The Ising ferromagnet in a field on the quartz net, from its Lee–Yang zeros

The infinite quartz net has sites A, B and C in each cell (r₁,r₂,r₃). The bonds are A–B, A–B(−1,0,0), A–C(−1,0,−1), A–C(0,−1,−1), B–C, B–C(0,−1,0) and their translates, where a bare letter means cell 0. Relative to all spins up, each bond of unlike spins has weight u = e^(−2βJ) = 2/3, and each down spin z = e^(−2βh) = 1/2. Bound p = lim (ln Z)/N per site.

Bounds are rounded outwards (lower ones down, upper ones up), and the table's gaps come from the printed numbers.

By Lee and Yang all zeros lie at z = e^(iθ), so p is the mean of g(x) = ½ ln(1/4 + (1/2)x) over x = 2 − 2cos θ in [0, 4], and g's derivatives alternate in sign. The cluster expansion p = Σ bₖzᵏ gives cₖ = ⟨cos kθ⟩ = −k bₖ, and then ⟨x⟩ = 2 − 2c₁, ⟨x²⟩ = 6 − 8c₁ + 2c₂, and so on.

A cell has three sites of coordination 4, six bonds, no triangles and no four-rings. Expanding the density of down spins on Weitz's tree of self-avoiding walks gives:
b₁ = u⁴, so c₁ = −16/81
b₂ = 2u⁶ − (5/2)u⁸, so c₂ ≈ −0.1561
b₃ = 6u⁸ − 16u¹⁰ + (31/3)u¹², so c₃ ≈ −0.1089
b₄ = 22u¹⁰ − 91u¹² + 122u¹⁴ − (213/4)u¹⁶, so c₄ ≈ −0.06794
b₅ = 91u¹² − 512u¹⁴ + 1054u¹⁶ − 944u¹⁸ + (1556/5)u²⁰, so c₅ ≈ −0.03504
b₆ = u¹² + 402u¹⁴ − 2892u¹⁶ + (24260/3)u¹⁸ − 11073u²⁰ + 7448u²² − (11837/6)u²⁴, so c₆ ≈ −0.01161
The next cₖ are about 0.00595, 0.0166, 0.0220, 0.0230, 0.0204.

For k = 0, 1, …, the moments mₖ = ⟨xᵏ⟩ begin 1, 194/81, 47686/6561, then about 24.2708, 84.9893, 306.015. The means of (4 − x)xᵏ begin 130/81, 15170/6561, 2551780/531441, then about 12.0938, 33.9427. These means, and the rules and series below, use the unrounded cₖ.

A Gauss, Radau or Lobatto rule replaces the spectrum by a few weighted nodes with the same moments up to order K, fixing none, one or both ends of x's range as nodes. The others are the roots of a polynomial that is orthogonal under the weight which vanishes at those ends. The rule integrates a Hermite interpolant of g, whose remainder has one sign, so rules with a node at 0 give lower bounds and the others upper bounds.
K = 1: Lobatto gives (65/162) g(0) + (97/162) g(4) ≈ −0.2781 + 0.2428, so p ≥ −0.036.
   Gauss gives g(194/81), so p ≤ 0.185.
K = 2: Radau gives 0.21075 g(0) + 0.78925 g(3.0346) ≈ −0.1461 + 0.2247, so p ≥ 0.078.
   Radau gives (338/539) g(1.441) + (201/539) g(4) ≈ −0.009 + 0.151, so p ≤ 0.142.
K = 3: Lobatto gives 0.1229 g(0) + 0.5789 g(2.077) + 0.2982 g(4) ≈ −0.085 + 0.073 + 0.121, so p ≥ 0.109.
   Gauss, from the roots of 439587x² − 1969596x + 1522342, gives 0.4380 g(0.9930) + 0.5620 g(3.488) ≈ −0.064 + 0.194, so p ≤ 0.130.
K = 4: Radau, from the roots of x² − 5.1185x + 5.3990, gives 0.07557 g(0) + 0.4486 g(1.487) + 0.4758 g(3.632) ≈ −0.0524 − 0.0015 + 0.1726, so p ≥ 0.1187.
   Radau, from the roots of x² − 3.5198x + 2.0790, gives 0.3251 g(0.7508) + 0.4456 g(2.769) + 0.2293 g(4) ≈ −0.0763 + 0.1095 + 0.0930, so p ≤ 0.1262.

Gaps are relative to the last row's midpoint, p ≈ 0.124, and K = 9 is skipped.
K | p ≥ | p ≤ | gap/p
5 | 0.1220 | 0.1249 | 2.3%
6 | 0.1233 | 0.1244 | 0.89%
7 | 0.12379 | 0.12421 | 0.34%
8 | 0.12397 | 0.12415 | 0.15%
10 | 0.124078 | 0.124106 | 0.023%
11 | 0.124090 | 0.124102 | 0.0097%
These rules and 11 exact moments took 2 s. Up to K = 1 the lower rules don't beat the trivial p ≥ 0. The cluster expansion begins 8/81 + 128/6561 + 7232/1594323 + 15232/14348907 ≈ 0.1239. Over a range of z, K = 8 gives:
z | p ≥ | p ≤
1/10 | 0.020571 | 0.020572
1/4 | 0.054900 | 0.054901
1/2 | 0.12397 | 0.12415
3/4 | 0.2108 | 0.2146
9/10 | 0.266 | 0.281

The magnetization is M = ⟨(3/4)/(1/4 + (1/2)x)⟩. That function's derivatives have the opposite signs, so the K = 11 rules swap sides and give 0.68649 ≤ M ≤ 0.68673. Using only |cₖ| ≤ 1 beyond order 11 would leave a gap of 7.6×10⁻⁵ in p, 6.3 times the one in the row K = 11.